O(3) quantum rotors on the zigzag chain

Each site of the infinite zigzag chain (short bonds join i to i + 1, and long bonds i to i + 2) has a unit vector n with 3 components, whose squared angular momentum L² has levels l(l + 1). A site has 2 short bonds and 2 long bonds.
H = ½ Σ L_i² − 2 Σ_short n_i·n_j − Σ_long n_i·n_j.
Bound the ground-state energy per site, e.

Bounds are rounded outwards (lower ones down, upper ones up). Gaps come from the printed bounds.

Write the coupling as −3n·γn, where the matrix γ has 1/3 on short bonds and 1/6 on long bonds. Then −1 ≤ γ ≤ 1, and dropping L² gives e ≥ −3. Next give each bond the share |γ_ij| of its ends' kinetic energy. Its ground state is rotation invariant, and there it is |γ_ij| times the pendulum L² − 6 cos θ, with cos θ = n_i·n_j, which is tridiagonal on the zonal harmonics C_l, since cos θ C_l = ((l + 1)C_(l+1) + l C_(l−1))/(2l + 1). Its off-diagonal entries are negative, so putting any positive numbers in place of the C_l bounds it by the least ratio of a row's value to its C_l. Successive ratios C_l/C_(l−1) = 0.51, 0.285, 0.177, 0.136, 1, 1, … give at least −3.066. The shares add up to ½ per site, so e ≥ −1.533.

Completing a square gives L_i² ≥ div F_i − F_i² for any tangent field F_i. For a matrix B = b(γ), let F_i be the part of (Bn)_i tangent to the sphere, and s = n_i·(Bn)_i. Then L_i² ≥ 2(B_ii − s) + s² − (Bn)_i², and s² − 2s ≥ −1. What is left of H is a quadratic form in unit vectors, which its extreme eigenvalue bounds, so
e ≥ tr b − 1/2 − ½ max(b² + 6γ),
with the trace taken per site and the maximum over −1 ≤ γ ≤ 1. Closed walks, with steps u = 1/3 and v = 1/6, give tr γ² = 2u² + 2v² = 5/18, tr γ³ = 6u²v = 1/9, tr γ⁴ = 6u⁴ + 24u²v² + 6v⁴ = 11/72, tr γ⁵ = 40u⁴v + 60u²v³ = 55/486 and tr γ⁶ = 20u⁶ + 210u⁴v² + 180u²v⁴ + 20v⁶ ≈ 0.115, while tr γ = 0.
b = 2.04 − 1.47γ has tr b = 2.04 and b² + 6γ = 4.1616 + 0.0024γ + 2.1609γ² ≤ 6.325, so e ≥ −1.623.
b = 2.44 − 1.44γ − 0.67γ² has tr b ≈ 2.25389 and b² + 6γ = 5.9536 − 1.0272γ − 1.196γ² + 1.9296γ³ + 0.4489γ⁴ ≤ 6.109, so e ≥ −1.301.
b = 2.46 − 1.28γ − 0.59γ² − 0.32γ³ has tr b ≈ 2.26056 and b² + 6γ = 6.0516 − 0.2976γ − 1.2644γ² − 0.064γ³ + 1.1673γ⁴ + 0.3776γ⁵ + 0.1024γ⁶ ≤ 6.073, so e ≥ −1.276.
The spherical model's b = √(6 − 6γ) has tr b ≥ 2.2890 by Gauss quadrature, so e ≥ −1.211, which is the spin-wave energy less 1/2.

From above, independent rotors with |ψ|² = exp(κ cos θ) have ⟨cos θ⟩ = m(κ) = coth κ − 1/κ and energy ¼κm − 3m². At κ = 4.3, m = 0.7678 and e ≤ −0.943. If |ψ|² is the distribution of the directions of correlated Gaussian vectors, the bound is only −0.748.

The table collects the lower bounds, by the degree of b. Gaps to −0.943 are relative to the best trial state's |e|, 0.943.
method | e ≥ | gap | seconds
single bonds | −1.533 | 63% | –
degree 1 | −1.623 | 72% | 0.004
degree 2 | −1.301 | 38% | 0.005
degree 3 | −1.276 | 35% | 0.006
degree 5 | −1.235 | 31% | 0.02
degree 8 | −1.220 | 29% | 0.06
square root | −1.211 | 28% | 0.09
So −1.211 ≤ e ≤ −0.943. Second-order perturbation theory gives −(4 + 1)/6 ≈ −0.833, above a trial state. Spin waves give −3 + 2.289 ≈ −0.71, above a trial state.

With N components, the coupling scaled as N(N − 1), and the better lower bound's gap relative to the size of the upper bound:
N | factor | e ≥ (bonds) | e ≥ (square root) | e ≤ | state | gap
2 | 1/3 | −0.536 | −0.465 | −0.352 | product | 32%
5 | 10/3 | −4.93 | −3.65 | −2.86 | product | 28%
9 | 12 | −17.33 | −12.29 | −10.55 | Gaussian | 16%
16 | 40 | −57.01 | −39.55 | −36.33 | Gaussian | 8.9%
32 | 496/3 | −233.69 | −159.89 | −153.23 | Gaussian | 4.3%